Cutting a C₁₂H₁₀ hydrocarbon with two pentagons into fragments: lower bounds in the Hubbard model

The molecule is C₁₂H₁₀, with the SMILES C=C1C=C2C(=C)C(=C)C=C2C1=C. Its 12 carbons, numbered in that order, have one π orbital each, and the 13 bonds are 1–2–3–4–5–6, 7–8, 9–10–11–12, 2–11, 4–10, 5–7 and 7–9. The Hamiltonian is H = −Σ tᵢⱼhᵢⱼ + U Σ nᵢ↑nᵢ↓, where hᵢⱼ = Σσ (c†ᵢσ cⱼσ + h.c.) hops along a bond. The hopping tᵢⱼ is 1.1 on 1–2, 3–4, 5–6, 7–8, 9–10 and 11–12, and 0.9 on the other bonds, with U = 2.

We bound E₀, the lowest energy of this finite lattice model with 12 π electrons, using interacting pieces of at most six atoms.

Bounds are rounded outwards (lower ones down, upper ones up, after a tiny safety margin that can shift even round values), unless marked “about”. Gaps and percentages come from the printed numbers.

From above, the best determinant found, which breaks spin symmetry with |n↑ − n↓| up to 0.28, gives −9.620 and a Lanczos vector of spin 0 over 853,776 determinants gives E₀ ≤ −10.599, with a hopping energy of −14.7. For a lower bound, put xᵢ = nᵢ − 1 and qᵢ = xᵢ²/2. Since Σxᵢ = 0, the on-site terms equal 2Σqᵢ, and any multiple μΣxᵢ can be subtracted. If H is cut into pieces, E₀ is at least the sum of their lowest eigenvalues, each taken over all electron numbers N and spins S (Anderson's bound).

Start with the pentagons with linking pieces. A linking piece is a bond that those rings miss, with its neighbours if that makes at most six. Each term is shared equally among those of the six pieces that contain it. Here μ = 0. Like pieces share a row.

piece | how many | N, S | energy ≥
−1.1h₁₂ − 0.45h₂₃ − 0.3h₂,₁₁ + 2q₁ + (2/3)(q₂ + q₁₁) + q₃ | 2 | 4, 1 | −1.828
−0.45(h₂₃ + h₄,₁₀ + h₁₀,₁₁) − 0.3h₂,₁₁ − 1.1h₃₄ + (2/3)(q₂ + q₄ + q₁₀ + q₁₁) + q₃ | 2 | 6, 0 | −2.829
−0.3h₂,₁₁ − 0.45h₁₀,₁₁ − 1.1h₁₁,₁₂ + (2/3)(q₂ + q₁₀ + q₁₁) + 2q₁₂ | 2 | 4, 1 | −1.842

So E₀ ≥ −2×1.828 − 2×2.829 − 2×1.842 = −12.998. The pieces' ground states disagree: ⟨h₂,₁₁⟩ is 0.44 in {2, 10, 11, 12} but 1.19 in {2, 3, 4, 10, 11} (the symmetry-averaged trial state has 0.62), and ⟨q₂⟩ is 0.021 in {2, 10, 11, 12} but 0.252 in {2, 3, 4, 10, 11} (the trial state has 0.180). Moving a little of a term to the piece where it contributes the higher energy raises the sum.

The next table tunes the shares, then adds a free-electron piece that spans the whole graph (its minimum is −Σ|one-electron levels|), and then lets overlapping pieces trade terms Sᵢ·Sⱼ, xᵢxⱼ and longer hops that cancel in the sum. Each entry has its own tuned μ. A piece that lies inside a larger one is dropped.

pieces | how many | atoms in each | equal | tuned | free piece | trades | gap/hopping energy | seconds
bonds | 13 | 2 | −20.522 | −20.489 | −13.507 | −13.507 | 20% | 0.9
stars (an atom and its neighbours) | 8 | 3–4 | −12.570 | −11.331 | −11.324 | −11.282 | 4.6% | 1.5
connected triples | 20 | 3 | −14.629 | −13.424 | −12.344 | −12.291 | 12% | 2.3
pentagons with linking pieces | 6 | 4–5 | −12.989 | −11.579 | −11.450 | −11.289 | 4.7% | 2.7
connected sets of four | 34 | 4 | −14.679 | −11.331 | −11.324 | −11.172 | 3.9% | 17
bonds with all their neighbours | 9 | 5–6 | −12.443 | −11.121 | −11.120 | −10.834 | 1.6% | 26

For the bonds with all their neighbours, the three steps remove 72%, 0.1% and 16% of the equal shares' gap. The connected sets of four end above the pentagons with linking pieces, although the latter have up to five atoms. Without the free piece, the tuned bonds do worse than simply dropping U, which gives about −15.62.

Here is a whole certificate on the bonds with all their neighbours, with the shares from the column “tuned” rounded. Here μ = 0. Two pieces are left with no terms. Copies are images under the symmetry (1↔8, 2↔7, 3↔9, 4↔10, 5↔11, 6↔12). A piece's slack is its mean in the symmetry-averaged trial state less its bound.

piece | copies | N, S | energy ≥ | slack
−1.1h₁₂ − 0.9h₂₃ − 0.45h₂,₁₁ − 0.3h₃₄ + 2q₁ + 2.05q₂ + 1.5q₃ − 0.15q₄ − 0.05q₁₁ | 2 | 5, 1/2 | −2.375 | 0.121
0.05(q₁₁ + q₁₂) | 2 | 2, 0 or 2, 1 | −0.001 | 0.017
−0.45h₂,₁₁ − 0.2h₄,₁₀ − 0.35h₉,₁₀ − 0.7h₁₀,₁₁ − 1.1h₁₁,₁₂ − 0.05q₂ + 0.15q₉ + 1.1q₁₀ + 2q₁₁ + 1.95q₁₂ | 2 | 6, 0 | −2.404 | 0.077
−0.45(h₃₄ + h₉,₁₀) − 0.2(h₄₅ + h₁₀,₁₁) − 0.5h₄,₁₀ + 0.35(q₃ + q₉) + 1.05(q₄ + q₁₀) | 1 | 6, 0 | −1.602 | 0.131

So E₀ ≥ −2×2.375 − 2×0.001 − 2×2.404 − 1.602 = −11.162. The slacks of all copies add up to 0.561, which is this certificate's gap up to rounding, and 43% of that lies in the piece on {1, 2, 3, 4, 11} and its image. The best entry in the table of all the cuts gives −10.834 ≤ E₀ ≤ −10.599.